Testing the harmonic approximation for a well between two plateaus

(a) A particle on the line has H = −d²/dx² + V with V = (1/4) tanh³x + 8 tanh²x (ħ²/2m = 1). E₀ is its lowest energy. Let C be the estimate of E₀ from the harmonic approximation at the minimum of V. Prove or refute the claim E₀ ≥ C.
(b) As in (a), with V = (1/4) tanh³x + 36 tanh²x.

Bounds are rounded outwards (lower ones down, upper ones up), and in the proof C is rounded towards E₀. Gaps and percentages come from the rounded numbers as printed.

(a) Put t = tanh x ∈ (−1, 1), so that t′ = 1 − t² and V = t³/4 + 8t², which tends to 31/4 on the left and 33/4 on the right.

V has its least value 0 at t = 0, where its second derivative in x is 16. So C = √8 = 2√2 > 2.828.

Take ψ = φ = (sech x)^(5/2), so that ψ′/φ = −5t/2. Averaging over the normalized φ², (n + 5)⟨tⁿ⁺¹⟩ = n⟨tⁿ⁻¹⟩, so ⟨t²⟩ = 1/6 and ⟨t³⟩ = 0. Then
  kinetic = ⟨25t²/4⟩ = 25/24
  potential = ⟨t³/4 + 8t²⟩ = 4/3
and E₀ ≤ 25/24 + 4/3 = 19/8 = 2.375. That is less than C, so the claim is false.

A valid lower bound. For real W(x), integrating ‖ψ′ + Wψ‖² by parts gives H = A†A + U, with A = d/dx + W and U = V + W′ − W². As A†A ≥ 0, E₀ ≥ inf U, and a number lies under U if the difference can be written with no negative term. With W = bt³ + at, U = −b²t⁶ − (2ab + 3b)t⁴ + t³/4 + (−a² − a + 3b + 8)t² + a, and inf U is largest near a = 2.34 and b = −0.0261. For W = 117t/50 − 3t³/125,
  W′ = 9t⁴/125 − 603t²/250 + 117/50 and W² = 9t⁶/15625 − 351t⁴/3125 + 13689t²/2500
  U = −9t⁶/15625 + 576t⁴/3125 + t³/4 + 281t²/2500 + 117/50
  U − 117/50 = t²(t + 2/3)²[(t + 1)(21/15625 − 9t/15625) + 2847/15625] + t²(923t/187500 + 5779/187500) ≥ 0
so E₀ ≥ 117/50 = 2.34.

So 2.340 ≤ E₀ ≤ 2.375, a gap of 1.5% of the zero-point energy. Numerically (uncertified) E₀ ≈ 2.3717. On the same scale the lower bound misses it by 1.3%, and the upper by 0.14%. C ≈ 2.8284 lies above the numerical E₀ by 19% of that scale.

(b) Put t = tanh x ∈ (−1, 1), so that t′ = 1 − t² and V = t³/4 + 36t², which tends to 143/4 on the left and 145/4 on the right.

V has its least value 0 at t = 0, where its second derivative in x is 72. So C = 6.

Take ψ = φ = sech⁶x, so that ψ′/φ = −6t. Averaging over the normalized φ², (n + 12)⟨tⁿ⁺¹⟩ = n⟨tⁿ⁻¹⟩, so ⟨t²⟩ = 1/13 and ⟨t³⟩ = 0. Then
  kinetic = ⟨36t²⟩ = 36/13
  potential = ⟨t³/4 + 36t²⟩ = 36/13
and E₀ ≤ 36/13 + 36/13 = 72/13 < 5.539. That is less than C, so the claim is false.

A valid lower bound. With W = at, U = t³/4 + (−a² − a + 36)t² + a, and inf U is largest near a = 5.50. For W = 11t/2,
  W′ = 11/2 − 11t²/2 and W² = 121t²/4
  U = t³/4 + t²/4 + 11/2
  U − 11/2 = t³/4 + t²/4 = (1/4)t²(t + 1) ≥ 0
so E₀ ≥ 11/2 = 5.5.

So 5.500 ≤ E₀ ≤ 5.539, a gap of 0.71% of the zero-point energy. Numerically (uncertified) E₀ ≈ 5.5208. On the same scale the lower bound misses it by 0.38%, and the upper by 0.33%. C = 6 lies above the numerical E₀ by 8.7% of that scale.